Bottom of the lowest band, from local energies, in a tetragonal lattice with space group P4/nbm

A particle in the infinite continuum has H = −∇² + V, where

V = −2.5 C₁ − 1.5 C₂
C₁ = cos z
C₂ = sin 2x cos y sin z − cos x sin 2y sin z

The coordinates are the phases bᵢ·r of the cell's reciprocal basis, so ∇² = ∂x² + ∂y² + 0.75∂z², with energies in units of ħ²b₁²/2m. Reciprocal vectors G = (h, j, l) have integer entries, and |G|² = h² + j² + 0.75l². Bound the least energy E₀, which is measured from V's mean.

Bounds are rounded outwards (lower ones down, upper ones up). Percentages come from the printed numbers.

Term by term V ≥ −(2.5×1 + 1.5×2) = −5.5, and subdividing the cell proves V ≥ v = −3.41. To improve on E₀ ≥ −3.41, write H = (∇ + ∇S)†·(∇ + ∇S) + ε, with S real and periodic. Here ε = V + ∇²S − |∇S|² is the local energy of exp(−S). The first term is nonnegative and annihilates exp(−S), so min ε ≤ E₀ ≤ max ε (Barta).

Build S from C₁ and C₂. Each symmetrized wave C below has −∇²C = tC, so its coefficient in ∇Cᵢ·∇Cⱼ is that in CᵢCⱼ times (tᵢ + tⱼ − t)/2.

wave | t | size at most
C₁ | 0.75 | 1
C₂ | 5.75 | 2
C₃ = sin x sin y | 2 | 1
C₄ = cos 2z | 3 | 1
C₅ = cos 2x + cos 2y | 4 | 2
C₆ = sin x sin y cos 2z | 5 | 1
C₇ = cos 2x cos 2z + cos 2y cos 2z | 7 | 2
C₈ = sin 2x cos y sin 2z − cos x sin 2y sin 2z | 8 | 2
C₉ = sin 3x sin y + sin x sin 3y | 10 | 2
C₁₀ = sin 3x sin y cos 2z + sin x sin 3y cos 2z | 13 | 2
C₁₁ = cos 4x + cos 4y | 16 | 2
C₁₂ = sin 3x sin 3y | 18 | 1
C₁₃ = cos 4x cos 2z + cos 4y cos 2z | 19 | 2
C₁₄ = cos 4x cos 2y + cos 2x cos 4y | 20 | 2
C₁₅ = sin 3x sin 3y cos 2z | 21 | 1
C₁₆ = cos 4x cos 2y cos 2z + cos 2x cos 4y cos 2z | 23 | 2

C₁² = 1/2 + (1/2) C₄, so |∇C₁|² = 3/8 − (3/8) C₄
C₁C₂ = (1/2) C₈, so ∇C₁·∇C₂ = −(3/8) C₈
C₂² = 1/4 − (1/4) C₃ − (1/4) C₄ + (1/8) C₅ + (1/4) C₆ − (1/8) C₇ − (1/4) C₉ + (1/4) C₁₀ − (1/8) C₁₁ − (1/4) C₁₂ + (1/8) C₁₃ − (1/8) C₁₄ + (1/4) C₁₅ + (1/8) C₁₆, so |∇C₂|² = 23/16 − (19/16) C₃ − (17/16) C₄ + (15/32) C₅ + (13/16) C₆ − (9/32) C₇ − (3/16) C₉ − (3/16) C₁₀ + (9/32) C₁₁ + (13/16) C₁₂ − (15/32) C₁₃ + (17/32) C₁₄ − (19/16) C₁₅ − (23/32) C₁₆

For S = s₁C₁ + s₂C₂, ε has mean −0.375 s₁² − 1.4375 s₂², and its terms include C₁ times −2.5 − 0.75 s₁ and C₂ times −1.5 − 5.75 s₂.

The coefficients −10/3 and −6/23 would make ∇²S cancel V. Tuned for a term-by-term estimate, S = −0.24 C₁ − 0.26 C₂ gives
ε = −0.118775 − 2.32 C₁ − 0.005 C₂ + 0.080275 C₃ + 0.093425 C₄ − 0.0316875 C₅ − 0.054925 C₆ + 0.0190125 C₇ + 0.0468 C₈ + 0.012675 C₉ + 0.012675 C₁₀ − 0.0190125 C₁₁ − 0.054925 C₁₂ + 0.0316875 C₁₃ − 0.0359125 C₁₄ + 0.080275 C₁₅ + 0.0485875 C₁₆.
The waves add up to at most 3.210 in size, so E₀ ≥ −3.33.

Tuned for the true minimum, S = −1.1 C₁ − 0.21 C₂ gives
ε = −0.51714375 − 1.675 C₁ − 0.2925 C₂ + 0.05236875 C₃ + 0.50060625 C₄ − 0.020671875 C₅ − 0.03583125 C₆ + 0.012403125 C₇ + 0.17325 C₈ + 0.00826875 C₉ + 0.00826875 C₁₀ − 0.012403125 C₁₁ − 0.03583125 C₁₂ + 0.020671875 C₁₃ − 0.023428125 C₁₄ + 0.05236875 C₁₅ + 0.031696875 C₁₆.
Subdivision proves −1.83 ≤ ε ≤ 1.8 everywhere.

Since min ε is concave in S, it can be maximized numerically, and then proved by subdivision. The listed waves join S in order of their terms' sizes in the last ε above. The shortfall is measured from the upper end of −1.63027 ≤ E₀ ≤ −1.63026, which Ritz's method and a Schur complement give in 572 fully symmetric functions (the ground state is positive, so it has that symmetry).

waves in S | rounded coefficients of C₁, C₂ | E₀ ≥ | relative shortfall | time
C₁ and C₂ | −1.0, −0.21 | −1.806 | 11% | 0.5 s
+ C₄, C₈ | −1.3, −0.21 | −1.762 | 8.1% | 0.4 s
+ C₃, C₁₅, C₁₆ | −1.4, −0.22 | −1.729 | 6.1% | 0.7 s
+ C₅, C₆, C₁₂, C₁₃, C₁₄ | −1.4, −0.23 | −1.676 | 2.8% | 0.7 s
+ C₇, C₉, C₁₀, C₁₁ | −1.4, −0.23 | −1.656 | 1.6% | 0.8 s
+ 16 more from the previous row's ε | −1.7, −0.24 | −1.6370 | 0.41% | 1.7 s

Add one wave to C₁ and C₂ and optimize again, for six of the 14 others. C₄ with a rounded coefficient of 0.061 gives E₀ ≥ −1.764 (removing 24% of the shortfall) and C₁₄ with −0.0014 gives −1.778 (16%). C₃, C₈, C₁₅ and C₁₆ each remove little or nothing.

Second-order perturbation theory gives −2.5²×(1/2)/0.75 − 1.5²×(1/4)/5.75 ≈ −4.264, which is provably too low, by about 162% of |E₀|.